Weighted clusters for the transverse-field Ising ferromagnet on the J₁–J₂–J₃ honeycomb lattice, J = (−1, −1, −1), h = 7

Spins 1/2 with Pauli matrices X, Y, Z sit on the infinite J₁–J₂–J₃ honeycomb lattice. Its 2D cell has two sites (A1, A2), and A2(−1,0) is A2 shifted by (−1,0) cells. Each cell's twelve bonds form three symmetry classes:
class 1, J₁ = −1: A1–A2, A1–A2(−1,0), A1–A2(0,−1) (first neighbours, making a connected net)
class 2, J₂ = −1: A1–A1(1,0), A1–A1(0,1), A1–A1(1,−1), A2–A2(1,0), A2–A2(0,1), A2–A2(1,−1) (second neighbours, making separate nets)
class 3, J₃ = −1: A1–A2(1,−1), A1–A2(−1,1), A1–A2(−1,−1) (third neighbours, making separate nets)
H = Σ J ZᵢZⱼ − h Σ Xᵢ counts each bond once, with h = 7. Bound the ground-state energy per site, e.

Bounds are rounded outwards (lower ones down, upper ones up). Gaps and percentages come from the printed numbers.

Let z₁, z₂, z₃ be the means of ⟨ZZ⟩ over each class and x that of ⟨X⟩ over the sites. Then e = −1.5 z₁ − 3z₂ − 1.5 z₃ − 7x. A site's X term anticommutes with its half of its bonds, of norm 6. Their squares add, so e ≥ −√(7² + 6²) ≥ −9.2196.

Any state bounds e from above. These repeat a unit along the given cell vectors, perhaps with commuting or disjoint gates on top, so that interval arithmetic can evaluate them on the infinite lattice.
optimized unit | repeated by | e ≤
two unentangled spins | (1,0) (0,1) | −8.0416
two spins with 12 commuting gates exp(−iθSᶻSᶻ), one a bond, in local axes | (1,0) (0,1) | −8.0591
one 16-site cluster | (3,−2) (1,2) | −8.0523
one 16-site cluster joined by four 4-site gates | (3,−2) (1,2) | −8.0557

For Anderson's cluster bound, spread one cell's total couplings, −3 for z₁, −6 for z₂, −3 for z₃ and −14 for x, over the matching terms in a cluster, to make an operator W. Averaged over its symmetry copies, ⟨W⟩ = 2e in the ground state, so e ≥ λ/2 for its lowest eigenvalue λ. The weights can be tuned, and other terms added with weights that cancel over equivalent places, since neither changes that average. These are six of 50 clusters tried with tuned weights, each the best trade-off of bound and simplicity in its size range, except II, picked as a weaker contrast:
I, a class-2 bond with three of its 17 neighbours: A1, A1(1,0), A1(0,1), A2(0,−1), A2(1,−1)
II, a triangle with two of its 16 neighbours: A1, A2, A1(1,0), A2(−1,−1), A2(2,−1)
III, A1 with six of its twelve neighbours: A1, A2, A2(−1,0), A2(0,−1), A2(1,−1), A2(−1,1), A2(−1,−1)
IV, a class-2 triangle with six of its 21 neighbours: A1, A1(1,0), A1(1,−1), A2, A2(0,−1), A2(1,−1), A1(0,1), A1(0,−1), A1(2,−1)
V, a square with six of its 24 neighbours: A1, A1(1,0), A2(0,1), A2(−1,1), A2, A1(0,1), A2(1,0), A2(−1,0), A1(1,1), A1(−1,1)
VI, a square with eight of its 24 neighbours: A1, A1(1,0), A2(0,1), A2(−1,1), A2, A1(0,1), A1(1,−1), A2(−1,2), A2(1,0), A2(−1,0), A1(1,1), A1(−1,1)

The table has certified lower bounds on e, with the number of free weights in brackets. The gap is from a row's best bound to the best trial state's energy, relative to that energy's magnitude, 8.0591.
cluster | sites | bonds by class | equal weights | tuned weights | added pair terms | added three-site terms | gap | seconds
I | 5 | 2+4+2 | −8.4195 | −8.3355 (4) | −8.3354 (8) | −8.3354 (17) | 3.4% | 0.1
II | 5 | 2+1+2 | −9.0346 | −8.4085 (2) | none free | none free | 4.3% | 0.1
III | 7 | 3+9+3 | −8.3303 | −8.2029 (3) | −8.2028 (5) | −8.2027 (7) | 1.8% | 0.3
IV | 9 | 9+12+3 | −8.3349 | −8.1401 (5) | −8.1362 (11) | −8.1358 (42) | 0.95% | 2
V | 10 | 11+14+6 | −8.1867 | −8.1117 (9) | −8.1087 (26) | −8.1084 (125) | 0.61% | 5
VI | 12 | 11+18+8 | −8.2435 | −8.0913 (12) | −8.0874 (45) | not run | 0.35% | 6
On VI, tuned weights close 83% of the gap from −8.2435 and added pair terms 2.1%.

Number the sites of VI from 1 to 12. Each row's terms share its weight evenly.
for | terms | equal weight | mean in a ground state of that W | tuned weight
z₁ | 1–5, 2–5, 3–6, 4–6 | −12/11 | 0.715 | −1.9
z₁ | 1–10, 2–9, 3–11, 4–12 | −12/11 | 0.601 | −0.3
z₁ | 5–6 | −3/11 | 0.778 | −0.8
z₁ | 9–11, 10–12 | −6/11 | 0.551 | 0
z₂ | 1–2, 3–4 | −2/3 | 0.659 | −0.4
z₂ | 1–6, 2–6, 3–5, 4–5 | −4/3 | 0.715 | −2.5
z₂ | 1–7, 2–7, 3–8, 4–8 | −4/3 | 0.493 | −0.4
z₂ | 1–12, 2–11, 3–9, 4–10 | −4/3 | 0.604 | −0.5
z₂ | 5–9, 5–10, 6–11, 6–12 | −4/3 | 0.649 | −2.2
z₃ | 1–4, 2–3 | −0.75 | 0.663 | −0.3
z₃ | 5–7, 6–8 | −0.75 | 0.526 | −0.9
z₃ | 5–11, 5–12, 6–9, 6–10 | −1.5 | 0.651 | −1.8
x | 1, 2, 3, 4 | −14/3 | 0.590 | −4
x | 5, 6 | −7/3 | 0.470 | −6.5
x | 7, 8 | −7/3 | 0.813 | −0.7
x | 9, 10, 11, 12 | −14/3 | 0.686 | −2.8
Equal weights let x be 0.470 on site 5 but 0.813 on the equivalent site 7. Tuning gives these two terms the weights −3.3 and −0.35, and both means become 0.624 in a mixture of the tuned W's lowest states. With these rounded weights, interval Cholesky factorization proves W ≥ −16.1832, so e ≥ −8.0916. The table's −8.0913 comes from a separate certificate, with the weights tuned to seven decimals.

That optimum still tells apart operators that the lattice makes equivalent. Added terms equalize the set below, the best of up to four tried, using three of the 33 further free weights.
added terms | mean beforehand | weight
Y₁Y₅, Y₂Y₅, Y₃Y₆, Y₄Y₆ | −0.037 | −0.49
Y₁Y₁₀, Y₂Y₉, Y₃Y₁₁, Y₄Y₁₂ | −0.030 | 0.67
Y₅Y₆ | −0.040 | −0.42
Y₉Y₁₁, Y₁₀Y₁₂ | −0.028 | 0.24
The 16 earlier weights are now −3.08, 1.42, −1.89, 0.55, −0.25, −2.67, −0.33, −0.32, −2.43, −0.19, −0.97, −1.84, −3.36, −8.84, −0.71, −1.09. With this rounding, W ≥ −16.1783, so e ≥ −8.0892, a gain of 0.0024. The table's −8.0874 comes from a separate certificate, with all 45 free weights tuned to seven decimals.

The best lower bound is the table's entry for VI with added pair terms, whose certificate isn't printed. So −8.0874 ≤ e ≤ −8.0591, which is 0.0175 to 0.0458 below the unentangled state's −8.0416. Quantum Monte Carlo on 968 sites at temperature 1/10 gives an uncertified −8.0611 ± 0.0032.
uncertified mean | optimum of cluster VI | best trial state | difference × coefficient in e
z₁ | 0.6182 | 0.6507 | −0.0488
z₂ | 0.6226 | 0.6502 | −0.0828
z₃ | 0.6189 | 0.6501 | −0.0468
x | 0.6234 | 0.5939 | 0.2065
The last column adds up to 0.0281, which differs from cluster VI's gap of 0.0283 owing to rounding.

Retuning cluster V, without added terms, at other values of h gives these bounds, beside its uncertified means:
h | e ≥ | z₁ | z₂ | z₃ | x
1 | −6.0417 | 0.99 | 0.99 | 0.99 | 0.08
3 | −6.3762 | 0.94 | 0.94 | 0.94 | 0.25
5 | −7.0529 | 0.82 | 0.82 | 0.82 | 0.43
9 | −9.6029 | 0.34 | 0.35 | 0.35 | 0.84
11 | −11.3830 | 0.18 | 0.20 | 0.20 | 0.93
15 | −15.2175 | 0.08 | 0.10 | 0.10 | 0.98
Used as a trial state at another h, the original ground state has energy e + (−x)(h − 7), which can't be below that row's bound. Since e ≤ −8.0591, h = 9 gives x ≤ (−9.6029 + 8.0591)/(−2) ≤ 0.772 and h = 5 gives x ≥ (−7.0529 + 8.0591)/2 ≥ 0.503.